A ring of 14 squares around 1/4 of a flux quantum

A B C D E
F ○ ○ ○ G
H ○ ○ I J
K L M N ·

A flux f = 1/4 threads the hole ○, and the lettered unit squares are field-free, with Neumann walls. Bound the lowest eigenvalue λ₁ of the continuum magnetic Laplacian.

Bounds, including those on the difference between two levels, are rounded outwards (lower ones down, upper ones up). Gaps and that difference come from the printed bounds.

For an upper bound, let ψ have constant modulus, and let its phase change only across the strips from the hole to the outside: B, C, D, F, G, H, L and M of length 1; IJ and IN of length 2. They cross at right angles in I, and add like resistors, to Σ1/length = 9, so λ₁ ≤ (π/2)²/(14×9) ≤ 0.0196.

From below, split ψ into its means on the squares and a remainder, which costs at least π². That gives 1/λ₁ ≤ 1/a + 1/π², where a is the lowest level of the squares' graph Laplacian, with the phase π/2 on KL. Less 0.0125, that matrix has these Gaussian pivots:

square | neighbours | diagonal | pivot
A | B F | 1.9875 | 1.988
B | A C | 1.9875 | 1.484
C | B D | 1.9875 | 1.314
D | C E | 1.9875 | 1.226
E | D G | 1.9875 | 1.172
F | A H | 1.9875 | 1.134
G | E J | 1.9875 | 1.106
H | F K | 1.9875 | 1.083
I | J N | 1.9875 | 1.988
J | G I | 1.9875 | 0.561
K | H L | 1.9875 | 1.033
L | K M | 1.9875 | 1.020
M | L N | 1.9875 | 1.007
N | I M | 1.9875 | 0.0011

All 14 are positive, so a > 0.0125 and λ₁ ≥ 0.0124. On Crouzeix–Raviart triangles of diameter h:

h | edges | Liu's bound | linear Ritz | gap/Ritz | time
1 | 98 | 0.0140 | 0.0170 | 18% | 10 ms
1/2 | 364 | 0.0147 | 0.0160 | 8.1% | 30 ms
1/4 | 1400 | 0.01506 | 0.01553 | 3.0% | 50 ms
1/8 | 5488 | 0.01519 | 0.01538 | 1.2% | 0.2 s

Given Liu's bound on a higher level, Lehmann–Goerisch with quartic elements encloses two.

f | graph bound | given | λ₁ | λ₂ | strips' bound
1/12 | 0.00138 | λ₃ ≥ 0.282 | 0.001699 to 0.001700 | 0.2025 to 0.2026 | π²/4536 ≤ 0.00218
1/6 | 0.00558 | λ₃ ≥ 0.325 | 0.006796 to 0.006797 | 0.1684 to 0.1686 | π²/1134 ≤ 0.00871
1/4 | 0.0124 | λ₃ ≥ 0.372 | 0.01528 to 0.01529 | 0.1369 to 0.1370 | π²/504 ≤ 0.0196
1/3 | 0.0222 | λ₃ ≥ 0.421 | 0.02713 to 0.02714 | 0.1085 to 0.1086 | 2π²/567 ≤ 0.0349
5/12 | 0.0346 | λ₃ ≥ 0.474 | 0.04226 to 0.04228 | 0.08339 to 0.08340 | 25π²/4536 ≤ 0.0544
1/2 | 0.0498 | λ₃ ≥ 0.524 | 0.05785 to 0.05787 | 0.06446 to 0.06448 | π²/126 ≤ 0.0784

At f = 1/2 they avoid crossing by 0.00659 to 0.00663, and the lower quartic state has these probabilities, in percent and uncertified:

<0.1  0.6  2.7  6.1  9.1
 0.7    ○    ○    ○ 11.5
 3.0    ○    ○ 13.9 13.5
 5.6  8.3 11.5 13.5    ·